Two protons and four neutrons in the 0f7/2 shell with a Gaussian force: bounds on the lowest I = 10, T = 1 level

Two protons and four neutrons occupy one j = 7/2 orbit, a finite basis of 16 states, as in the simplest model of ⁴⁶Ti on a ⁴⁰Ca core. In MeV,
H = −2 n₀ − 0.78 n₁ − 0.85 n₂ − 1.26 n₃ − 0.05 n₄ − 1.62 n₅ + 0.53 n₆ − 3.9 n₇,
where n_J counts the pairs of angular momentum J = 0, …, 7 (isospin 1 for even J, 0 for odd). The pair energies come, scaled and rounded, from an attraction ∝ exp(−r²/μ²) in even partial waves, and a repulsion half as strong in odd ones, with μ = 1.5 in units of the oscillator length. Bound E, the lowest of the seven levels with total spin I = 10 and isospin T = 1.

Bounds are rounded outwards (lower ones down, upper ones up), and the certificate's collected terms down. Gaps and percentages come from the printed numbers.

⟨H⟩ depends only on the mean n_J ≥ 0, so minimizing it under any conditions that every state obeys bounds E from below. There are 6·5/2 = 15 pairs, so E ≥ 15·(−3.9) = −58.5. Written as a sum over pairs, T² fixes Y = n₀ + n₂ + n₄ + n₆ at T(T + 1)/2 + 3·6·4/8 = 10. Likewise I² fixes X = 2 n₁ + 6 n₂ + 12 n₃ + 20 n₄ + 30 n₅ + 42 n₆ + 56 n₇ at I(I + 1) + 6·4·j(j + 1) = 110 + 378 = 488. These sum rules give −26.98, at n₀ = 106/21, n₆ = 104/21 and n₇ = 5.

The square of the rank-k multipole operator (k = 2, …, 7) can't be negative. Recoupled into pairs, it is G_k = 6 + 2 Σ R_k(J) n_J ≥ 0, with R_k(J) = −8(−1)^J{7/2 7/2 J; 7/2 7/2 k} (a 6j symbol). The isovector one (k ≥ 1) is G′_k = 18 + 2 (Σ_(J even) − 3 Σ_(J odd)) R_k(J) n_J ≥ 0. The SO(5) quasi-spin Casimir gives n₀ = [(6 − v)(16 − v)/4 + t(t + 1) − 2]/8 at seniority v and reduced isospin t. State counting allows (v, t) = (4, 1), (4, 0) and (6, 1), with n₀ = 3/4, 1/2 and 0, so n₀ ≤ 3/4.

Of these 14 inequalities the minimum violates six. Each step imposes the violated one that raises the bound most. Only the closest runners-up are named, and bounds come from the unrounded minima.
1. G′₁ = 18 − (126 n₀ − 354 n₁ + 102 n₂ − 234 n₃ + 46 n₄ − 18 n₅ − 42 n₆ + 294 n₇)/63 is −12.1 there. Imposing G′₁ ≥ 0 gives E ≥ −21.34, at n₀ = 219/56, n₁ ≈ 0.884, n₆ = 341/56 and n₇ ≈ 4.12. In its place, n₀ ≤ 3/4 would give −23.02, G₇ (which was −4.1) would give −23.60 and G₃ (which was −7.1) would give −24.79.
2. Imposing n₀ ≤ 3/4 gives E ≥ −18.43, at n₀ = 3/4, n₁ ≈ 0.884, n₂ = 59/16, n₆ = 89/16 and n₇ ≈ 4.12. In its place, G₃ (which was −7.4) would give −19.52, G₅ (which was −3.3) would give −20.42 and G₇ (which was −0.47) would give −20.95.
3. G₃ = 6 − (462 n₀ + 286 n₁ + 22 n₂ − 186 n₃ − 202 n₄ + 6 n₅ + 238 n₆ − 98 n₇)/231 is −0.93 there. Imposing G₃ ≥ 0 gives E ≥ −18.38, at n₀ = 3/4, n₁ ≈ 0.447, n₂ = 59/16, n₃ ≈ 0.536, n₆ = 89/16 and n₇ ≈ 4.02.
Now all 14 hold. For a certificate, subtract the conditions with rounded multipliers, collect terms, and give all 15 pairs the lowest coefficient:
H ≥ H − 0.391 G′₁ − 0.8039 (3/4 − n₀) − 0.05634 G₃ − 2.636 (Y − 10) − 0.01497 (X − 488)
≥ 25.6863 − 2.9375 n₀ − 2.9373 n₁ − 2.9375 n₂ − 2.9373 n₃ − 2.7492 n₄ − 2.1794 n₅ − 2.9374 n₆ − 2.9376 n₇
≥ 25.6863 − 15·2.9376 ≥ −18.38.
Leaving out one group at a time, the linear program falls to −22.90 without the G′_k, to −19.27 without seniority and to −18.43 without the odd-rank G_k, and can spare the even-rank G_k.

Trial states in this sector bound E from above. One of greatest G₂, with n_J ≈ 0.35, 0.48, 2.24, 0.47, 2.17, 0.86, 5.24, 3.19, gives E ≤ −14.73. The best I = 10, T = 1 vector in 17 determinants (5 ms), with n_J ≈ 0.44, 0.47, 2.04, 0.44, 2.37, 0.88, 5.15, 3.20, gives E ≤ −14.84. The best vector's excess of 3.54 MeV over −18.38 comes from the certificate's terms (multiplier times value in the unrounded state), led by 0.391·5.14 for G′₁ (57%), 0.7582·0.883 for n₅ (19%), 0.1884·2.37 for n₄ (13%), 0.8039·0.309 for (3/4 − n₀) (7%) and 0.05634·2.79 for G₃ (4%).

For O of the form a†a†a† (T1) or a†a†a (T2), the three-body terms of O†O + OO† ≥ 0 cancel, which leaves 37 matrix conditions on the n_J, of size ≤ 8. Step 3 violates 13, above all T2 at rank 1/2 and isospin 1/2. That one implies −75 n₀ − 16 n₁ + 46 n₃ + 136 n₄ + 40 n₅ − 72 n₆ + 47 n₇ ≥ 0, where step 3 has −250, and this cut alone gives −17.99. With all 37, a minimum (uncertified) has n_J ≈ 0.75, 0.34, 2.37, 0.46, 1.81, 0.65, 5.07, 3.55.
conditions | E ≥ | gap | time
sum rules | −26.98 | 440% | <1 ms
linear program | −18.38 | 128% | 1 ms
+ T1 | −18.32 | 126% | 30 ms
+ T2 | −16.67 | 66% | 60 ms
Gaps to the upper bound are shares of the 2.76 MeV of binding below −12.08, the mean energy of all T = 1 states. So −16.67 ≤ E ≤ −14.84 MeV, with the lower bound from the T2 row, whose own certificate isn't printed.

Nearby spins have these numbers of levels, two lower bounds and upper bound.
I | levels | linear program | + T1, T2 | E ≤
6 | 16 | −20.13 | −18.25 | −16.36
7 | 11 | −19.19 | −17.65 | −14.95
8 | 12 | −19.35 | −17.64 | −15.55
9 | 7 | −18.68 | −17.07 | −14.37
10 | 7 | −18.38 | −16.67 | −14.84
11 | 3 | −18.05 | −16.17 | −14.11
12 | 3 | −17.49 | −15.52 | −14.08
13 | 1 | −16.70 | −14.25 | −12.26
A further trial vector, of unrestricted spin, puts the lowest T = 1 level at or below −18.51. Run on all 15 possible spins, listed or not, the linear program leaves I ≤ 9 for it, the least bound among the rest being −18.38 at I = 10. Adding T1 and T2 leaves I = 0, 2 or 4, the least bound among the rest being −18.44 at I = 5.